A donor in a parabolic wire

The confinement has ω_x = 0.5 and ω_y = 1. In effective atomic units and without spin, H = ½p² + 0.125x² + ½y² − 1/r. Enclose E, the second level with even parity under x → −x, even parity under y → −y and even parity under z → −z, in the 3D continuum.

Bounds, including intermediate ones, are rounded outwards (lower ones down, upper ones up). Gaps and percentages come from the printed numbers.

Expanded, H = H₀ − 1/r with H₀ = ½p² + 0.125x² + ½y². Its normal modes have Ω = 0.5 along x; Ω = 1 along y, and motion along z is free. So its spectrum in the sector starts at E₀ = 0.75.

Dropping the harmonic terms leaves the Coulomb level n = 2, so E ≥ −1/8. Giving 0.24p² to the attraction puts its level n = 2 at −0.125/0.48. Then H₀ − 0.24p² starts at 0.75·√0.52 ≥ 0.5408. Together, E ≥ 0.2803.

To prove E ≥ ε, show that H − ε has at most one negative eigenvalue. For a share t of the kinetic energy, write H − ε = [t(p² + λ²)/2 − 1/r] + W. The bracket is diagonal in the Sturmians, which are Coulomb functions with the common exponent λ and ⟨1/r⟩ = 1. Its entries are tλn − 1, with n = radial nodes + ℓ + 1, so only the first few are negative. If W ≥ 0, then W ≥ WP(PWP)⁻¹PW for any projector P (Aronszajn), and with P on a few Sturmians that leaves a finite matrix. For one function φ, with w = ⟨s, Wφ⟩ on each Sturmian s, the determinant changes sign, so that one negative eigenvalue is lifted, if ⟨φ, Wφ⟩ + Σw²/(tλn − 1) < 0. Sturmians left out of a table have w = 0.

Take t = 0.21, λ = 1.8 and ε = 0.32. Then H₀ − 0.105p² starts at 0.75·√0.79 ≥ 0.66661. That is at least ε + tλ²/2 = 0.6602, so W ≥ 0. For the single Sturmian φ with nℓ, abs(m) = 2s, 0,
  Wφ = [2.844/r − 1.94 + 0.125x² + ½y²]φ.
The table has each operator's element between s and φ at λ = 1. By scaling, w is their sum with the weights −1.94/1.8 ≈ −1.0778, 0.125/1.8³ ≈ 0.021433 and 0.5/1.8³ ≈ 0.085734, plus 2.844 for s = φ.
s (nℓ, abs(m)) | overlap | x² | y² | w | tλn − 1 | w²/(tλn − 1)
1s, 0 | −√2/2 | −3√2/2 | −3√2/2 | 0.5348 | −0.622 | −0.4598
2s, 0 | 2 | 7 | 7 | 1.439 | −0.244 | −8.487
3s, 0 | −√6/2 | −4√6 | −4√6 | 0.2700 | 0.134 | 0.5440
3d, 2 | 0 | −15/2 | 15/2 | 0.4823 | 0.134 | 1.736
3d, 0 | 0 | 5√3/2 | 5√3/2 | 0.4640 | 0.134 | 1.607
4s, 0 | 0 | 9√2/2 | 9√2/2 | 0.6820 | 0.512 | 0.9084
4d, 2 | 0 | 3√6 | −3√6 | −0.4725 | 0.512 | 0.4360
4d, 0 | 0 | −3√2 | −3√2 | −0.4547 | 0.512 | 0.4038
5s, 0 | 0 | −√10/2 | −√10/2 | −0.1694 | 0.89 | 0.03224
5d, 2 | 0 | −√21/2 | √21/2 | 0.1473 | 0.89 | 0.02438
5d, 0 | 0 | √7/2 | √7/2 | 0.1418 | 0.89 | 0.02259
The last column and ⟨φ, Wφ⟩ = 1.439 add up to −1.8 < 0. That lifts one of the two negative eigenvalues, so E ≥ 0.32.

Now P takes all Sturmians with n ≤ N. The upper bound is Rayleigh–Ritz's in the same shells, with its own λ, and both are checked in interval arithmetic.
N | functions | λ | t | lower | upper | gap/binding | seconds, given λ
2 | 2 | 1.3 | 0.26 | 0.42 | 1.9 | 8.9 | 0.01
3 | 5 | 1.1 | 0.29 | 0.45 | 1.01 | 3.4 | 0.01
5 | 14 | 2 | 0.097 | 0.518 | 0.73 | 1.3 | 0.01
7 | 30 | 1.5 | 0.13 | 0.553 | 0.652 | 0.60 | 0.02
10 | 70 | 1.5 | 0.121 | 0.567 | 0.612 | 0.27 | 0.04
14 | 168 | 2 | 0.073 | 0.5743 | 0.5901 | 0.095 | 0.08
20 | 440 | 2.5 | 0.048 | 0.5801 | 0.5838 | 0.022 | 0.5
The binding energy obeys 0.1662 ≤ E₀ − E ≤ 0.1699, and relative gaps use its lower end. The earlier lower bounds fall short of the best upper one by 426% (free atom), 183% (shared kinetic energy) and 159% (one-function projection).

Keeping only the lowest angular momenta, at N = 14 and the same λ, with t searched afresh:
max ℓ | its weight in ψ at N = 20 (uncertified) | lower | upper
0 | 0.2100 | 0.34 | 1.45
2 | 0.4413 | 0.487 | 0.90
4 | 0.2147 | 0.554 | 0.71
6 | 0.0847 | 0.564 | 0.641
8 | 0.0317 | 0.568 | 0.611

The best Ritz function's moments (uncertified) are ⟨1/r⟩ ≈ 0.302, ⟨x²⟩ ≈ 0.966, ⟨y²⟩ ≈ 0.493 and ⟨z²⟩ ≈ 21.1.

Other levels, bounded the same way:
sector | level | lower | upper | level − E ≥ | ≤
even in x, even in y, odd in z | 1 | 0.47246 | 0.47274 | −0.11134 | −0.10736
odd in x, even in y, even in z | 1 | 0.76374 | 0.76375 | 0.17994 | 0.18365
odd in x, even in y, odd in z | 1 | 1.0343 | 1.0358 | 0.4505 | 0.4557
even in x, even in y, even in z | 1 | −0.17269 | −0.17267 | −0.75649 | −0.75277

Varying a factor on the confining frequencies:
factor | E₀ | binding at least | at most
0.3 | 0.225 | 0.15070 | 0.15074
0.7 | 0.525 | 0.1603 | 0.1622
1 | 0.75 | 0.1662 | 0.1699